Ground-state bootstrap of a soft mode with three components

On the whole of ℝ³, with ħ = 1, H = ½(p_x² + p_y² + p_z²) + V and
  V = 0.25(x² + y² + z²) + 0.25(x² + y² + z²)² + 2(x²y² + x²z² + y²z²) + 0.5(x² + y² + z²)³ + 3xyz.
Bound the ground energy E₀ on both sides.

Bounds, including derived ones, are rounded outwards (lower ones down, upper ones up). Widths, growth factors and percentages come from the printed numbers, and keep two significant digits.

Expanded, V = 0.5x⁶ + 1.5x⁴y² + 1.5x⁴z² + 1.5x²y⁴ + 3x²y²z² + 1.5x²z⁴ + 0.5y⁶ + 1.5y⁴z² + 1.5y²z⁴ + 0.5z⁶ + 0.25x⁴ + 2.5x²y² + 2.5x²z² + 0.25y⁴ + 2.5y²z² + 0.25z⁴ + 3xyz + 0.25x² + 0.25y² + 0.25z². The ground state is invariant under (y, z) → (−y, −z), (x, z) → (−x, −z), (y, z) → (z, y) and (x, y) → (y, x). The partial derivatives of V are
  V_x = 3x⁵ + 6x³y² + 6x³z² + 3xy⁴ + 6xy²z² + 3xz⁴ + x³ + 5xy² + 5xz² + 3yz + 0.5x
  V_y = 3x⁴y + 6x²y³ + 6x²yz² + 3y⁵ + 6y³z² + 3yz⁴ + 5x²y + y³ + 5yz² + 3xz + 0.5y
  V_z = 3x⁴z + 6x²y²z + 6x²z³ + 3y⁴z + 6y²z³ + 3z⁵ + 5x²z + 5y²z + z³ + 3xy + 0.5z
Stationarity, ⟨[H, O]⟩ = 0, gives
  O = xp_x: ⟨p_x²⟩ = 3⟨x⁶⟩ + 6⟨x⁴y²⟩ + 6⟨x⁴z²⟩ + 3⟨x²y⁴⟩ + 6⟨x²y²z²⟩ + 3⟨x²z⁴⟩ + ⟨x⁴⟩ + 5⟨x²y²⟩ + 5⟨x²z²⟩ + 3⟨xyz⟩ + 0.5⟨x²⟩
So E₀ = ⟨ε⟩, with ε = 2x⁶ + 6x⁴y² + 6x⁴z² + 6x²y⁴ + 12x²y²z² + 6x²z⁴ + 2y⁶ + 6y⁴z² + 6y²z⁴ + 2z⁶ + 0.75x⁴ + 7.5x²y² + 7.5x²z² + 0.75y⁴ + 7.5y²z² + 0.75z⁴ + 7.5xyz + 0.5x² + 0.5y² + 0.5z².

Every state has ⟨O†O⟩ ≥ 0, and the ground state also has ⟨O†[H, O]⟩ ≥ 0, as O cannot lower its energy. For O = ∂_x + W, with a polynomial W, these are ⟨P⟩ ≥ 0 and ⟨N⟩ ≥ 0, where
  P = xV_x + W² − W_x, N = ½V_xx − 2WV_x + 0.5|∇W|², and likewise in the other variables.

From below:
  O = ∂_x + 1.8x + 0.37yz + 0.5x³ + 0.87xy² + 0.87xz²: P₁ = 3.25x⁶ + 6.87x⁴y² + 6.87x⁴z² + 3.7569x²y⁴ + 7.5138x²y²z² + 3.7569x²z⁴ + 0.37x³yz + 0.6438xy³z + 0.6438xyz³ + 2.8x⁴ + 8.132x²y² + 8.132x²z² + 0.1369y²z² + 4.332xyz + 2.24x² − 0.87y² − 0.87z² − 1.8
  O = ∂_y + 1.8y + 0.37xz + 0.87x²y + 0.5y³ + 0.87yz²: P₂ = 3.7569x⁴y² + 6.87x²y⁴ + 7.5138x²y²z² + 3.25y⁶ + 6.87y⁴z² + 3.7569y²z⁴ + 0.6438x³yz + 0.37xy³z + 0.6438xyz³ + 8.132x²y² + 0.1369x²z² + 2.8y⁴ + 8.132y²z² + 4.332xyz − 0.87x² + 2.24y² − 0.87z² − 1.8
  O = ∂_z + 1.8z + 0.37xy + 0.87x²z + 0.87y²z + 0.5z³: P₃ = 3.7569x⁴z² + 7.5138x²y²z² + 6.87x²z⁴ + 3.7569y⁴z² + 6.87y²z⁴ + 3.25z⁶ + 0.6438x³yz + 0.6438xy³z + 0.37xyz³ + 0.1369x²y² + 8.132x²z² + 8.132y²z² + 2.8z⁴ + 4.332xyz − 0.87x² − 0.87y² + 2.24z² − 1.8
  ε − 0.5P₁ − 0.5P₂ − 0.5P₃ = 0.375x⁶ + 0.68655x⁴y² + 0.68655x⁴z² + 0.68655x²y⁴ + 0.7293x²y²z² + 0.68655x²z⁴ + 0.375y⁶ + 0.68655y⁴z² + 0.68655y²z⁴ + 0.375z⁶ − 0.8288x³yz − 0.8288xy³z − 0.8288xyz³ − 0.65x⁴ − 0.70045x²y² − 0.70045x²z² − 0.65y⁴ − 0.70045y²z² − 0.65z⁴ + 1.002xyz + 0.25x² + 0.25y² + 0.25z² + 2.7
This is 2.67 plus a sum of squares, whose exact Gram blocks have sizes 4, 5, 5 and 5.
Hence E₀ ≥ 2.67.

From above:
  O = ∂_x + 3.6x: N₄ = −21.6x⁶ − 43.2x⁴y² − 43.2x⁴z² − 21.6x²y⁴ − 43.2x²y²z² − 21.6x²z⁴ + 0.3x⁴ − 27x²y² − 27x²z² + 1.5y⁴ + 3y²z² + 1.5z⁴ − 21.6xyz − 2.1x² + 2.5y² + 2.5z² + 6.73
  O = ∂_y + 3.6y: N₅ = −21.6x⁴y² − 43.2x²y⁴ − 43.2x²y²z² − 21.6y⁶ − 43.2y⁴z² − 21.6y²z⁴ + 1.5x⁴ − 27x²y² + 3x²z² + 0.3y⁴ − 27y²z² + 1.5z⁴ − 21.6xyz + 2.5x² − 2.1y² + 2.5z² + 6.73
  O = ∂_z + 3.6z: N₆ = −21.6x⁴z² − 43.2x²y²z² − 43.2x²z⁴ − 21.6y⁴z² − 43.2y²z⁴ − 21.6z⁶ + 1.5x⁴ + 3x²y² − 27x²z² + 1.5y⁴ − 27y²z² + 0.3z⁴ − 21.6xyz + 2.5x² + 2.5y² − 2.1z² + 6.73
  −ε − 0.14N₄ − 0.14N₅ − 0.14N₆ = 1.024x⁶ + 3.072x⁴y² + 3.072x⁴z² + 3.072x²y⁴ + 6.144x²y²z² + 3.072x²z⁴ + 1.024y⁶ + 3.072y⁴z² + 3.072y²z⁴ + 1.024z⁶ − 1.212x⁴ − 0.36x²y² − 0.36x²z² − 1.212y⁴ − 0.36y²z² − 1.212z⁴ + 1.572xyz − 0.906x² − 0.906y² − 0.906z² − 2.8266
This equals −3.98 + Σ vᵀGv, where the positive pivots of G's Gaussian elimination show that it is a sum of squares:
  v = (z², y², x², 1), G = [0.976, 0.965, 0.976, −1.04; 0.965, 0.962, 0.9693, −1.033; 0.976, 0.9693, 0.986, −1.045; −1.04, −1.033, −1.045, 1.1534], pivots ≈ 0.98, 0.0079, 0.0077, 0.042
  v = (xz², xy², x³, yz, x), G = [3.072, 3.072, 1.536, 0, −1.659; 3.072, 3.6516, 1.3396, 0.472, −1.455; 1.536, 1.3396, 1.024, −0.2647, −1.099; 0, 0.472, −0.2647, 1.004, 0.2808; −1.659, −1.455, −1.099, 0.2808, 1.184], pivots ≈ 3.1, 0.58, 0.19, 0.56, 0.0043
  v = (y³, x²y, xz, y), G = [1.024, −0.2898, −0.472, −1.087; −0.2898, 0.3928, 0.2647, 0.3057; −0.472, 0.2647, 1.006, 0.5052; −1.087, 0.3057, 0.5052, 1.16], pivots ≈ 1.0, 0.31, 0.73, 0.0061
  v = (z³, y²z, z), G = [1.024, 1.536, −1.094; 1.536, 3.072, −1.647; −1.094, −1.647, 1.174], pivots ≈ 1.0, 0.77, 0.0052
Hence E₀ ≤ 3.98.

Give weight 1 to x, y and z and weight 3 to each momentum. Both conditions, for all O up to a total weight, and stationarity, for products of two such O, form a semidefinite program in the moments. Its least and greatest ⟨H⟩ bound E₀, and its duals are checked exactly. The width between the bounds is relative to the zero-point energy, E₀ − min V ≈ 2.75.

constraints | free moments | lower | upper | width | seconds
⟨V⟩ with position moments only | 8 | −0.0001 | none | — | 0.03
weight 3, without ⟨O†[H, O]⟩ ≥ 0 | 8 | 2.686 | none | — | 0.06
weight 3 (23 operators) | 11 | 2.686 | 3.42 | 0.27 | 0.08
weight 4 (47 operators) | 22 | 2.729 | 2.7609 | 0.012 | 0.2
weight 5 (86 operators) | 38 | 2.7514 | 2.75316 | 6.4×10⁻⁴ | 0.5
weight 6 (150 operators) | 59 | 2.752461 | 2.752506 | 1.6×10⁻⁵ | 1
weight 7 (249 operators) | 92 | 2.75248188 | 2.75248195 | 2.5×10⁻⁸ | 6

Trial states give E₀ ≤ 2.798 (Hartree product) and E₀ ≤ 2.75248197 (24 oscillator states a variable). The bootstrap's upper bound passes the first at weight 4.

With constraints left out at weight 5, each bound's distance from the opposite end of the best interval, [2.75248188, 2.75248195], grows by the factor in brackets:

restriction | lower | upper
momenta appear in no product | 2.7470 (×5.1) | 3.22 (×690)
no O above weight 3 mixes variables | 2.725 (×25) | 3.17 (×620)
⟨O†O⟩ only without momenta | 1.90 (×790) | 2.89 (×200)
⟨O†[H, O]⟩ ≥ 0 only to weight 4, stationarity kept | 2.7514 (×1.0) | 2.7591 (×9.8)
⟨O†O⟩ only to weight 4 | 2.735 (×16) | 2.7601 (×11)

The same constraints bound other means. The further columns are uncertified.

mean of | certified at weight 5 | a loose optimum at weight 3, without ⟨O†[H, O]⟩ ≥ 0 | Hartree product state
x² | [0.20275, 0.20317] | 0.21 | 0.20
x²y² | [0.03701, 0.03724] | 0.038 | 0.039
x⁴ | [0.11508, 0.11559] | 0.13 | 0.11
p_x² | [1.26723, 1.26819] | 1.24 | 1.29

The covariance of x² and y² is in [−0.00427, −0.00386], so they are anticorrelated. A Gaussian with variances 0.19, 0.19 and 0.19 gives E₀ ≤ 2.8283, above the best upper bound by 2.8% of the zero-point energy. The harmonic approximation min V + ½Σω, with min V ≈ 0 and ω ≈ 0.71, 0.71, 0.71, gives 1.065, which is provably too low.